Density-matrix bounds for ketene (H₂CCO) as C1–C2–O bends, (8e, 8o)

The model geometry is planar C2v, with these bond lengths in Å: C1–C2 1.32; C2–O 1.16; C1–H1, C1–H2 1.09. Angles: C1–C2–O 180°, H1–C1–C2 120°. From there the angle C1–C2–O is set to θ = 90°, 105°, 120°, 135°, 150°, 165° and 180°, the two arms turning rigidly in the molecular plane, so that the dihedral H1–C1–C2–O is 180°. At each point H is the Coulomb Hamiltonian of 8 electrons in the 8 natural orbitals of a ¹A′ CASSCF/def2-SVP solution, with 7 inner orbitals (6 a′, 1 a″) kept full. This finite model is defined by its integrals in double precision, and its lower bounds say nothing about the continuum.

Orbitals at 165° (Cs labels; main atomic weights):
1 (a′): σ(C1–C2, C2–O); C2 2s 38%, O 2p 36%
2 (a′): σ(C1–C2, C2–O); C2 2p 41%, O 2p 29%
3 (a″): π(C1–C2); C1 2p 62%, C2 2p 35%
4 (a′): in-plane π(C2–O); O 2p 66%, C2 2p 31%
5 (a′): in-plane π*(C2–O); C2 2p 58%, O 2p 31%
6 (a″): π*(C1–C2, C2–O); C2 2p 51%, C1 2p 36%
7 (a′): σ*(C1–C2, C2–O); C2 2s 49%, O 2p 13%, C1 2p 12%
8 (a′): σ*(C1–C2, C2–O); C2 2p 41%, C1 2p 16%, C1 2s 15%, non-valence 10%

E(θ) is H's lowest singlet eigenvalue, in millihartree (mEh) from −151.598 hartree. The correlation energy will mean its depth below the restricted Hartree–Fock solution of H that is reached from Φ, the closed-shell determinant of these orbitals with most weight in that state. How do the lower bounds hold up along this path, and do MP2 or coupled cluster fall below them?

Energy bounds are rounded outwards (lower ones down, upper ones up), and MP2, CCSD and CCSD(T) energies towards E. The bounds' gaps, and the percentages that follow, come from the printed numbers.

⟨H⟩ is linear in the one- and two-electron density matrices (the moments), so its minimum under conditions that every state obeys is a lower bound, here certified in interval arithmetic. The minimizing moments are called the optimum. With annihilators a, occupations n = a†a and their total N, ⟨B†B⟩ ≥ 0 for any linear combination B of monomials aa (D), a†a† (Q) or a†a (G). For aaa (T1) or a†aa (T2), the three-electron terms cancel in ⟨B†B + BB†⟩ ≥ 0. The moments are spin-invariant, and obey the sum rules ⟨X(N − 8)⟩ = ⟨XS_z⟩ = 0 for X = 1 or a†a.

Full CI gives the trial state Ψ (¹A′), which is numerically exact, so the gaps below are the lower bounds' own slack.
θ | natural occupations | weight of Φ | correlation energy | E ≤
90° | 1.99 1.97 1.93 1.87 0.14 0.07 0.02 0.01 | 0.88 | 150 | 81.749
105° | 1.99 1.97 1.93 1.87 0.14 0.07 0.02 0.01 | 0.88 | 149 | 7.120
120° | 1.99 1.98 1.94 1.89 0.11 0.06 0.02 0.02 | 0.90 | 139 | −44.902
135° | 1.99 1.98 1.95 1.92 0.09 0.05 0.02 0.01 | 0.92 | 130 | −81.165
150° | 1.98 1.98 1.95 1.94 0.07 0.05 0.02 0.01 | 0.93 | 123 | −105.458
165° | 1.98 1.98 1.95 1.95 0.06 0.05 0.02 0.01 | 0.93 | 119 | −119.538
180° | 1.98 1.98 1.95 1.95 0.05 0.05 0.02 0.01 | 0.93 | 118 | −124.157

Lower bounds, with each gap as a share of the correlation energy:
θ | DQ | DQG | DQG+T1 | DQG+T1+T2
90° | −454 (357%) | 60.7 (14%) | 74.33 (4.9%) | 80.910 (0.56%)
105° | −465 (317%) | −12.29 (13%) | 0.73 (4.3%) | 6.433 (0.46%)
120° | −471 (307%) | −62.42 (13%) | −50.31 (3.9%) | −45.458 (0.40%)
135° | −476 (304%) | −96.88 (12%) | −85.78 (3.6%) | −81.632 (0.36%)
150° | −481 (305%) | −119.72 (12%) | −109.49 (3.3%) | −105.872 (0.34%)
165° | −485 (307%) | −132.89 (11%) | −123.23 (3.1%) | −119.924 (0.32%)
180° | −487 (307%) | −137.22 (11%) | −127.74 (3.0%) | −124.534 (0.32%)
mean seconds | 0.3 | 0.5 | 1.2 | 9.0

Next is the DQG optimum, uncertified. An eigenvalue is the least value of a condition's mean square over B with coefficients of norm 1 (– if above −10⁻⁵).
θ | DQG gap | largest difference from Ψ's occupations | T1 eigenvalue | T2 eigenvalue | gap closed by T1
90° | 21.049 | 0.028 | −0.011 | −0.015 | 65%
105° | 19.41 | 0.026 | −0.010 | −0.013 | 67%
120° | 17.518 | 0.021 | −0.0087 | −0.011 | 69%
135° | 15.715 | 0.016 | −0.0076 | −0.010 | 71%
150° | 14.262 | 0.011 | −0.0070 | −0.010 | 72%
165° | 13.352 | 0.0085 | −0.0069 | −0.0098 | 72%
180° | 13.063 | 0.0076 | −0.0068 | −0.0097 | 73%

At 90°, where the DQG gap is largest in mEh, Ψ has the leading weights |22220000⟩ 0.881, |22202000⟩ 0.053, |22020200⟩ 0.024 (digits are occupations of that point's natural orbitals, in order). The DQG optimum violates T1, for example on orbitals 3 [π(C1–C2)], 4 [in-plane π(C2–O)], 5 [in-plane π*(C2–O)] and 6 [π*(C1–C2)]. Take B₁ = a₅↑a₃↓a₃↑ and B₂ = a₆↑a₄↓a₃↑ (braces are anticommutators).
rounded mean of | Ψ | DQG
{B₁†, B₁} = n₃↑n₃↓n₅↑ + (1−n₃↑)(1−n₃↓)(1−n₅↑) = 1 − n₃↑ − n₃↓ − n₅↑ + n₃↑n₃↓ + n₃↑n₅↑ + n₃↓n₅↑ | 0.086 | 0.094
{B₂†, B₂} = n₃↑n₄↓n₆↑ + (1−n₃↑)(1−n₄↓)(1−n₆↑) | 0.004 | 0.000
{B₁†, B₂} = [n₃↑ + (1−n₃↑)]a†₃↓a†₅↑a₆↑a₄↓ = a†₃↓a†₅↑a₆↑a₄↓ | −0.014 | −0.023
In the last column B₂ has a mean square of about zero, which by Cauchy–Schwarz leaves no room for such a cross term. For B = B₁ + 3B₂, ⟨B†B + BB†⟩ = 0.094 + 9×0.000 − 6×0.023 = −0.044, against 0.038 in Ψ. Alone, this 2×2 block gives E ≥ 61.0, closing 1.4% of the gap.

That optimum also violates T2, for example on orbitals 3 [π(C1–C2)], 5 [in-plane π*(C2–O)] and 6 [π*(C1–C2)]. For B = a†₅↓a₆↑a₃↑, {B†, B} = n₃↑(1−n₅↓)n₆↑ + (1−n₃↑)n₅↓(1−n₆↑) = n₅↓ − n₃↑n₅↓ + n₃↑n₆↑ − n₅↓n₆↑ has the mean 0.002 in Ψ, but −0.005 in that optimum. Alone, this inequality gives E ≥ 60.9, closing 1.0% of the gap.

At 165°, Ψ has the leading weights |22220000⟩ 0.931, |22202000⟩ 0.020, |22020200⟩ 0.018. The DQG optimum violates T1, for example on orbitals 2 [σ(C1–C2, C2–O)] and 7, 8 [σ*(C1–C2, C2–O)]. For B = a₈↑a₇↑a₂↑, {B†, B} = n₂↑n₇↑n₈↑ + (1−n₂↑)(1−n₇↑)(1−n₈↑) = 1 − n₂↑ − n₇↑ − n₈↑ + n₂↑n₇↑ + n₂↑n₈↑ + n₇↑n₈↑ has the mean 0.001 in Ψ, but −0.002 in that optimum. Alone, this inequality gives E ≥ −132.43, closing 3.4% of the gap.

That optimum also violates T2, for example on orbitals 1 [σ(C1–C2, C2–O)], 3 [π(C1–C2)] and 4 [in-plane π(C2–O)]. Take B₁ = a†₃↓a₄↑a₁↑ and B₂ = a†₁↓a₄↑a₃↑.
rounded mean of | Ψ | DQG
{B₁†, B₁} = n₁↑(1−n₃↓)n₄↑ + (1−n₁↑)n₃↓(1−n₄↑) = n₃↓ − n₁↑n₃↓ + n₁↑n₄↑ − n₃↓n₄↑ | 0.0222 | 0.0241
{B₂†, B₂} = (1−n₁↓)n₃↑n₄↑ + n₁↓(1−n₃↑)(1−n₄↑) | 0.0046 | −0.0001
{B₁†, B₂} = −[n₄↑ + (1−n₄↑)]a†₁↑a†₁↓a₃↓a₃↑ = −a†₁↑a†₁↓a₃↓a₃↑ | −0.0029 | −0.0074
The last column's −0.0001 for B₂ is already impossible, and the cross term makes it worse. For B = B₁ + 3B₂, ⟨B†B + BB†⟩ = 0.0241 − 9×0.0001 − 6×0.0074 = −0.0212, against 0.0462 in Ψ. Alone, this 2×2 block gains next to nothing.

At 180°, Ψ has the leading weights |22220000⟩ 0.933, |22202000⟩ 0.019, |22020200⟩ 0.018. The DQG optimum violates T1, for example on orbitals 2 [σ(C1–C2, C2–O)] and 7, 8 [σ*(C1–C2, C2–O)]. For B = a₈↑a₇↑a₂↑, {B†, B} = n₂↑n₇↑n₈↑ + (1−n₂↑)(1−n₇↑)(1−n₈↑) = 1 − n₂↑ − n₇↑ − n₈↑ + n₂↑n₇↑ + n₂↑n₈↑ + n₇↑n₈↑ has the rounded mean 0.000 in Ψ, but −0.003 in that optimum. Alone, this inequality, the better of two tried, gives E ≥ −136.39, closing 6.4% of the gap.

MP2, CCSD (iterated from the CISD amplitudes) and CCSD(T) are floating-point values for the same H, on the restricted Hartree–Fock solution that Φ relaxes to.
θ | HOMO–LUMO gap (hartree) | MP2 | CCSD | CCSD(T)
90° | 0.46 | 114.6 | 84.5 | 82.63
105° | 0.47 | 40.4 | 9.01 | 7.85
120° | 0.52 | −14.1 | −43.45 | −44.33
135° | 0.58 | −53.1 | −79.99 | −80.70
150° | 0.64 | −79.5 | −104.47 | −105.05
165° | 0.70 | −94.8 | −118.65 | −119.17
180° | 0.73 | −99.9 | −123.31 | −123.80
All the values shown lie above the upper bounds, and so above E.

One point's lower bound and another's upper bound enclose E(90°) − E(180°), which the trial energies put at 205.906.
conditions | at least | at most | width over that
DQG | 60.7 − (−124.157) = 184.857 | 81.749 − (−137.22) = 218.969 | 17%
DQG+T1 | 74.33 − (−124.157) = 198.487 | 81.749 − (−127.74) = 209.489 | 5.3%
DQG+T1+T2 | 80.910 − (−124.157) = 205.067 | 81.749 − (−124.534) = 206.283 | 0.59%
DQG+T1 proves that 180° is the lowest of these points in this orbital space, whereas DQG cannot rule out 165°.